Quantum Max Cut on a graph with 6 vertices and 12 edges, with weights

On 6 qubits, hᵢⱼ = (1 − SWAPᵢⱼ)/2 projects on a singlet. Bound the top eigenvalue λ of Σ w hᵢⱼ over the 12 edges:
w = 2 on 1–2, 2–5, 3–4, 3–6, 4–5, 4–6
w = 1 on 1–4, 1–5, 2–3, 2–6, 3–5, 5–6

Bounds are rounded outwards (lower ones down, upper ones up). Percentages come from the printed bounds, and the share of λ that the matching achieves is rounded down.

Any state's score bounds λ from below. A maximum cut, {1,3,5,6} | {2,4}, misses 1–5, 3–5, 3–6, 5–6, and scores 13/2 as a product state. Singlets on the matching 1–2, 3–6, 4–5 leave 1/4 on the other edges, and score 6 + 12/4 = 9.

From above, a star of d edges has Σh ≤ (d+1)/2, so the positive parts of 2⟨h⟩ − 1 form a fractional matching. Its dual, yᵢ + yⱼ ≥ w with y = 3/2 on {2,4,6} and 1/2 on {1,3,5}, gives λ ≤ (18 + 6)/2 = 12.

Squares of Hermitian operators are nonnegative, and expand by h² = h and {hᵢⱼ, hᵢₖ} = (hᵢⱼ + hᵢₖ − hⱼₖ)/2.
  (8 − 5h₁₂ − 2(h₂₃ + h₂₆) − 3h₂₅)² = 64 − 37.5h₁₂ − 18(h₂₃ + h₂₆) − 25.5h₂₅ − 5(h₁₃ + h₁₆) − 7.5h₁₅ − 3(h₃₅ + h₅₆) − 2h₃₆, weight 8
  (3 − (h₁₄ + h₃₄ + h₄₆) − 2h₄₅)² = 9 − 3(h₁₄ + h₃₄ + h₄₆) − 5h₄₅ − 0.5(h₁₃ + h₁₆ + h₃₆) − (h₁₅ + h₃₅ + h₅₆), weight 107
  (5 − 2(h₂₅ + h₃₅ + h₄₅ + h₅₆))² = 25 − 10(h₂₅ + h₃₅ + h₄₅ + h₅₆) − 2(h₂₃ + h₂₄ + h₂₆ + h₃₄ + h₃₆ + h₄₆), weight 10
  (3 − 2(h₁₂ + h₁₅ + h₂₅))² = 9 − 6(h₁₂ + h₁₅ + h₂₅), weight 56
  (3 − 2(h₂₃ + h₂₆ + h₃₆))² = 9 − 6(h₂₃ + h₂₆ + h₃₆), weight 26
  (3 − 2(h₃₄ + h₃₆ + h₄₆))² = 9 − 6(h₃₄ + h₃₆ + h₄₆), weight 50
  (3 − 2(h₃₅ + h₃₆ + h₅₆))² = 9 − 6(h₃₅ + h₃₆ + h₅₆), weight 15
The weighted sum is ≥ 0, with constant 8×64 + 107×9 + 10×25 + 56×9 + 26×9 + 50×9 + 15×9 = 3048. Dropping non-edges, each coefficient of −h should reach 320w:
  1–2: 8×37.5 + 56×6 = 636, short by 4
  1–4: 107×3 = 321
  1–5: 8×7.5 + 107×1 + 56×6 = 503
  2–3, 2–6: 8×18 + 10×2 + 26×6 = 320
  2–5: 8×25.5 + 10×10 + 56×6 = 640
  3–4, 4–6: 107×3 + 10×2 + 50×6 = 641
  3–5, 5–6: 8×3 + 107×1 + 10×10 + 15×6 = 321
  3–6: 8×2 + 107×0.5 + 10×2 + 26×6 + 50×6 + 15×6 = 635.5, short by 4.5
  4–5: 107×5 + 10×10 = 635, short by 5
Since h ≤ 1, λ ≤ (3048 + 13.5)/320 < 9.5672.

Diagonalization certifies 9.32287 ≤ λ ≤ 9.32288. Measured from the lower end, the stars are 29% off and these squares 2.6%. At level k of a hierarchy, a semidefinite program finds the best sum of squares of degree-k polynomials in Paulis or swaps:
  Pauli level 1 (11 moments): λ ≤ 11.2501, 21% off
  swap level 1 (38 moments): λ ≤ 9.32288, <0.001% off
  Pauli level 2 (38 moments): λ ≤ 9.32288, <0.001% off
  swap level 2 (47 moments, 0.3 s): λ ≤ 9.32288, <0.001% off

Total spin 3 scores 0. For each lower total spin S, the top eigenvalue, and its bound from swap level 1 with ⟨hS²⟩ = S(S+1)⟨h⟩ imposed:
  S = 2, irrep [5,1], dimension 6 − 1 = 5: x/2 ≈ 5.040, where x⁴ − 28x³ + 283x² − 1214x + 1836 = 0; bound 5.041
  S = 1, irrep [4,2], dimension 15 − 6 = 9: 8.292; bound 8.313
  S = 0, irrep [3,3], dimension 20 − 15 = 5: x/2 ≈ 9.323, where x² − 32x + 249 = 0; bound 9.323
Only S = 0 has a bound reaching λ.

By the printed squares alone, the matching achieves 9/9.5672 ≥ 94.0% of λ.